The minimal polynomial of an Ising–XXZ model on an open chain of three sites

Each site has a spin ½ with Pauli matrices X, Y, Z, and a string is a product of these. Without writing a matrix, find the lowest eigenvalue E₀ of
  (a) H = −Z₁Z₂ − Z₂Z₃ + 2X₂X₃ + 2Y₂Y₃
  (b) H = Z₁Z₂ + Z₂Z₃ + 3X₁X₂ + 3Y₁Y₂
  (c) H = −Z₁Z₂ − Z₂Z₃ + X₁X₂ + Y₁Y₂

(a) In H², only commuting pairs leave cross terms:
  2(−Z₁Z₂)(−Z₂Z₃) = 2Z₁Z₃
  2(−Z₂Z₃)(2X₂X₃) = 4Y₂Y₃
  2(−Z₂Z₃)(2Y₂Y₃) = 4X₂X₃
  2(2X₂X₃)(2Y₂Y₃) = −8Z₂Z₃
Multiplying on,
  H² = 10 + 2Z₁Z₃ + 4Y₂Y₃ + 4X₂X₃ − 8Z₂Z₃
  H³ = 24 − 12Z₁Z₂ − 28Z₂Z₃ + 40X₂X₃ + 40Y₂Y₃ + 8Z₁Z₃
  H⁴ = 200 + 40Z₁Z₃ + 144Y₂Y₃ + 144X₂X₃ − 192Z₂Z₃ − 32Z₁Z₂

Try H⁴ = a + bH + cH² + dH³. Four of the coefficients require
  Z₁Z₂: −b − 12d = −32
  Z₁Z₃: 2c + 8d = 40
  constant: a + 10c + 24d = 200
  Z₂Z₃: −b − 8c − 28d = −192
The only solution is a = 0, b = 32, c = 20, d = 0, and it fits every string. No lower degree works, so the eigenvalues are exactly the roots of x⁴ − 20x² − 32x = x(x + 2)(x² − 2x − 16). The lowest root is 1 − √17 ≈ −3.1231.

Dividing out that root leaves q(x) = x³ + (1 − √17)x² + (−2 − 2√17)x, with q(E₀) = 136 − 40√17, and the projector on the lowest level is
  q(H)/q(E₀) = (1/4)[1 + (√17/17)Z₁Z₂ − Z₂Z₃ − (4√17/17)X₂X₃ − (4√17/17)Y₂Y₃ − (√17/17)Z₁Z₃].
Its trace is 8·(1/4) = 2, the number of ground states, and each coefficient in the bracket is that string's mean over them. As a check, ⟨H⟩ = −√17/17 + 1 + 2·(−4√17/17) + 2·(−4√17/17) = 1 − √17.

(b) The cross terms are
  2(Z₁Z₂)(Z₂Z₃) = 2Z₁Z₃
  2(Z₁Z₂)(3X₁X₂) = −6Y₁Y₂
  2(Z₁Z₂)(3Y₁Y₂) = −6X₁X₂
  2(3X₁X₂)(3Y₁Y₂) = −18Z₁Z₂
Multiplying on,
  H² = 20 + 2Z₁Z₃ − 6Y₁Y₂ − 6X₁X₂ − 18Z₁Z₂
  H³ = −54 + 58Z₁Z₂ + 22Z₂Z₃ + 120X₁X₂ + 120Y₁Y₂ − 18Z₁Z₃
  H⁴ = 800 + 80Z₁Z₃ − 456Y₁Y₂ − 456X₁X₂ − 792Z₁Z₂ − 72Z₂Z₃

Try H⁴ = a + bH + cH² + dH³. Four of the coefficients require
  Z₂Z₃: b + 22d = −72
  Z₁Z₃: 2c − 18d = 80
  constant: a + 20c − 54d = 800
  Z₁Z₂: b − 18c + 58d = −792
The only solution is a = 0, b = −72, c = 40, d = 0, which fits every string and gives x⁴ − 40x² + 72x = x(x − 2)(x² + 2x − 36). The lowest root is −1 − √37 ≈ −7.0828.

Now q(x) = x³ + (−1 − √37)x² + (−2 + 2√37)x, with q(E₀) = −296 − 80√37, and
  q(H)/q(E₀) = (1/4)[1 − Z₁Z₂ − (√37/37)Z₂Z₃ − (6√37/37)X₁X₂ − (6√37/37)Y₁Y₂ + (√37/37)Z₁Z₃].
Its trace is 8·(1/4) = 2. As a check, ⟨H⟩ = −1 − √37/37 + 3·(−6√37/37) + 3·(−6√37/37) = −1 − √37.

(c) The cross terms are
  2(−Z₁Z₂)(−Z₂Z₃) = 2Z₁Z₃
  2(−Z₁Z₂)(X₁X₂) = 2Y₁Y₂
  2(−Z₁Z₂)(Y₁Y₂) = 2X₁X₂
  2(X₁X₂)(Y₁Y₂) = −2Z₁Z₂
Multiplying on,
  H² = 4 + 2Z₁Z₃ + 2Y₁Y₂ + 2X₁X₂ − 2Z₁Z₂
  H³ = 6 − 10Z₁Z₂ − 6Z₂Z₃ + 8X₁X₂ + 8Y₁Y₂ + 2Z₁Z₃
  H⁴ = 32 + 16Z₁Z₃ + 24Y₁Y₂ + 24X₁X₂ − 24Z₁Z₂ − 8Z₂Z₃

Try H⁴ = a + bH + cH² + dH³. Four of the coefficients require
  Z₂Z₃: −b − 6d = −8
  Z₁Z₃: 2c + 2d = 16
  constant: a + 4c + 6d = 32
  Z₁Z₂: −b − 2c − 10d = −24
The only solution is a = 0, b = 8, c = 8, d = 0, which fits every string and gives x⁴ − 8x² − 8x = x(x + 2)(x² − 2x − 4). The factor x² − 2x − 4 first vanishes at 1 − √5 ≈ −1.24. The lowest root is −2.

Now q(x) = x³ − 2x² − 4x, with q(E₀) = −8, and
  q(H)/q(E₀) = (1/4)[1 + Z₁Z₂ + Z₂Z₃ + Z₁Z₃].
Its trace is 8·(1/4) = 2. As a check, ⟨H⟩ = −1 − 1 = −2.